Bounds on ground-state correlations in the t–J model on the three-leg ladder at n = 5/6

Spin-½ electrons move on an infinite one-dimensional lattice with sites A, B and C in each cell, and the operators c are projected so that no site is doubly occupied. Each cell's bonds, with the far end's cell offset in brackets, are of three types:
  α (legs): A–A(1), C–C(1), with t = 1, J = 1
  β (legs): B–B(1), with t = 1, J = 1
  γ (rungs): A–B, B–C, with t = 1.5, J = 2.25
Coordination numbers are 3 for A and C, and 4 for B.

  H = Σ_bonds [−t T_ij + J(S_i·S_j − (1/4) n_i n_j)],

with T_ij = Σ_σ (c†_iσ c_jσ + h.c.), n_i = n_i↑ + n_i↓ and S_i the spin at i. There are n = 5/6 electrons per site, or 5/2 per cell, and e is the ground-state energy per site. What can be proved about ⟨S(A0)·S(A1)⟩ and ⟨n(A0) n(B0)⟩ and about other local means, in any ground state averaged over the translations and point symmetries of H? Sites are named by position, so B1 is site B of cell 1.

Bounds and proved ranges are rounded outwards (lower ends down, upper ends up), and a tiny safety margin can shift even round values. Percentages and ratios come from the printed numbers.

Averaging also over spin rotations changes none of the means bounded here. The state's expectation values (moments) have the given density, and obey four more kinds of constraint. Minimizing and maximizing a mean over all symmetric moments that do so is a semidefinite program, whose dual certifies the range.

Positivity: ⟨O†O⟩ ≥ 0 for every O on one bond, and for all linear combinations of the following. Operators are taken from windows: those of radius 0 to 6, counted in bonds, around the site A0 hold 1, 4, 9, 15, 21, 27 and 33 sites. The largest supplies c_i. That of radius 2 supplies S_i; n_i; c†_i c_j; c_i c_j; ñ_i c_j; S_i c_j; S_i S_j. Here a pair i, j is a bond; ñ_i = n_i − 2/3. Adjoints and all spin components are included. These involve 687 moments and give e ≥ −1.687.

Energy: a ground state lies below every trial state. Uncorrelated sites, filled at random, have energy −125/288. A Fermi sea with one fixed spin direction on each site in a quadrupled cell (a net spin of 0.08 per site, densities that differ by up to 0.68 on equivalent sites) gives e ≤ −1.133. Matrix-product states of bond dimension 16, 40 and 100 give e ≤ −1.510, −1.524 and −1.530. So the moments' energy is held below −1.530.

Stationarity: ⟨[H, O]⟩ = 0 for every number-conserving O. A search among O of low degree gave seven independent equations with no new moments, raising the bound to −1.686. An example follows. We write S_ij = ½ c†_i σ c_j + h.c. (σ being the Pauli matrices).
O = Σ_σ c†_iσ c_jσ − h.c., with i = B0, j = A0, gives after merging equivalent terms
  −3⟨n(A0)⟩ + 3⟨n(B0)⟩ − 1.5⟨T(A0,C0)⟩ − 0.5625⟨n(A0) T(B0,C0)⟩ + 0.75⟨n(B0) T(A0,C0)⟩ + 2.25⟨S(A0)·S(B0,C0)⟩ − 3⟨S(B0)·S(A0,C0)⟩ − ⟨n(A0) T(B0,A1)⟩ + 0.5⟨n(A1) T(A0,B0)⟩ + 4⟨S(A0)·S(B0,A1)⟩ − 2⟨S(A1)·S(A0,B0)⟩ + ⟨n(B0) T(A0,B1)⟩ − 0.5⟨n(B1) T(A0,B0)⟩ − 4⟨S(B0)·S(A0,B1)⟩ + 2⟨S(B1)·S(A0,B0)⟩ = 0.
Without stationarity, the moments found at the lowest and highest ⟨S(A0)·S(A1)⟩ make it −0.49 and −0.02.

Stability: the state is a ground state of H − μN for some chemical potential μ, so ⟨O†[H − μN, O]⟩ ≥ 0. This is imposed for linear combinations of one-site operators from the window of radius 2. Since μ is unknown, they have to conserve N. For Hermitian O it is the sum rule ⟨[O, [H, O]]⟩ ≥ 0:
  O = n(A0) gives 1.5⟨T(A0,B0)⟩ + 2⟨T(A0,A1)⟩ ≥ 0;
  O = Sᶻ(A0) gives 0.375⟨T(A0,B0)⟩ − 1.5⟨S(A0)·S(B0)⟩ + 0.5⟨T(A0,A1)⟩ − (4/3)⟨S(A0)·S(A1)⟩ ≥ 0.

The table has the proved ranges as constraints are added, and then as some are weakened again.
constraints | ⟨S(A0)·S(A1)⟩ | ⟨n(A0) n(B0)⟩ | seconds
single bonds and energy | −0.750 to 0.231 | 0.499 to 0.834 | <0.1
positivity and energy | −0.387 to 0.049 | 0.570 to 0.805 | 3
+ stationarity | −0.381 to 0.046 | 0.588 to 0.805 | 3
+ stability | −0.381 to 0.046 | 0.588 to 0.805 | 3
all four, with the mean-field ceiling −1.133 | −0.453 to 0.184 | 0.526 to 0.834 | 3
no energy ceiling | −0.460 to 0.184 | 0.523 to 0.834 | 3
no energy ceiling and no stability | −0.460 to 0.235 | 0.522 to 0.834 | 2
For ⟨S(A0)·S(A1)⟩, stationarity narrows the range by 2.1%. With no ceiling it is 1.5 times as wide, and there stability cuts 7.3% of the range. For ⟨n(A0) n(B0)⟩, stationarity narrows the range by 7.7%. With no ceiling it is 1.4 times as wide.

With all constraints, the proved ranges are these, beside uncertified values.
mean | bonds apart | proved range | best trial state | mean field
⟨n(B0)⟩ | 0 | 0.673 to 0.999 | 0.887 | 0.925
⟨n(A0)⟩ | 0 | 0.750 to 0.914 | 0.807 | 0.787
⟨T(A0,B0)⟩ | 1 | −0.022 to 0.354 | 0.249 | 0.151
⟨T(B0,B1)⟩ | 1 | −0.178 to 0.547 | 0.056 | 0.000
⟨T(A0,A1)⟩ | 1 | −0.044 to 0.470 | 0.232 | 0.237
⟨T(A0,C0)⟩ | 2 | −0.569 to 0.662 | 0.295 | 0.075
⟨T(A0,A2)⟩ | 2 | −0.494 to 0.510 | 0.105 | −0.043
⟨S(A0)·S(A1)⟩ | 1 | −0.381 to 0.046 | −0.137 | −0.085
⟨S(A0)·S(B0)⟩ | 1 | −0.434 to −0.148 | −0.362 | −0.168
⟨S(B0)·S(B1)⟩ | 1 | −0.413 to 0.135 | −0.113 | −0.213
⟨S(A0)·S(A2)⟩ | 2 | −0.394 to 0.250 | −0.006 | 0.064
⟨n(A0) n(B0)⟩ | 1 | 0.588 to 0.805 | 0.703 | 0.741
⟨n(B0) n(B1)⟩ | 1 | 0.354 to 0.997 | 0.787 | 0.851
⟨n(A0) n(A1)⟩ | 1 | 0.501 to 0.849 | 0.643 | 0.576
⟨n(A0) n(A2)⟩ | 2 | 0.439 to 0.868 | 0.646 | 0.577
⟨n(A0) n(B1)⟩ | 2 | 0.556 to 0.808 | 0.713 | 0.717

The sign of the spin correlation is antiferromagnetic for ⟨S(A0)·S(B0)⟩, and left open for ⟨S(A0)·S(A1)⟩, ⟨S(B0)·S(B1)⟩ and ⟨S(A0)·S(A2)⟩. The ranges exclude none of the mean-field values. The energy itself is known to 14% of the 1.096 gained over the uncorrelated sites: −1.686 ≤ e ≤ −1.530.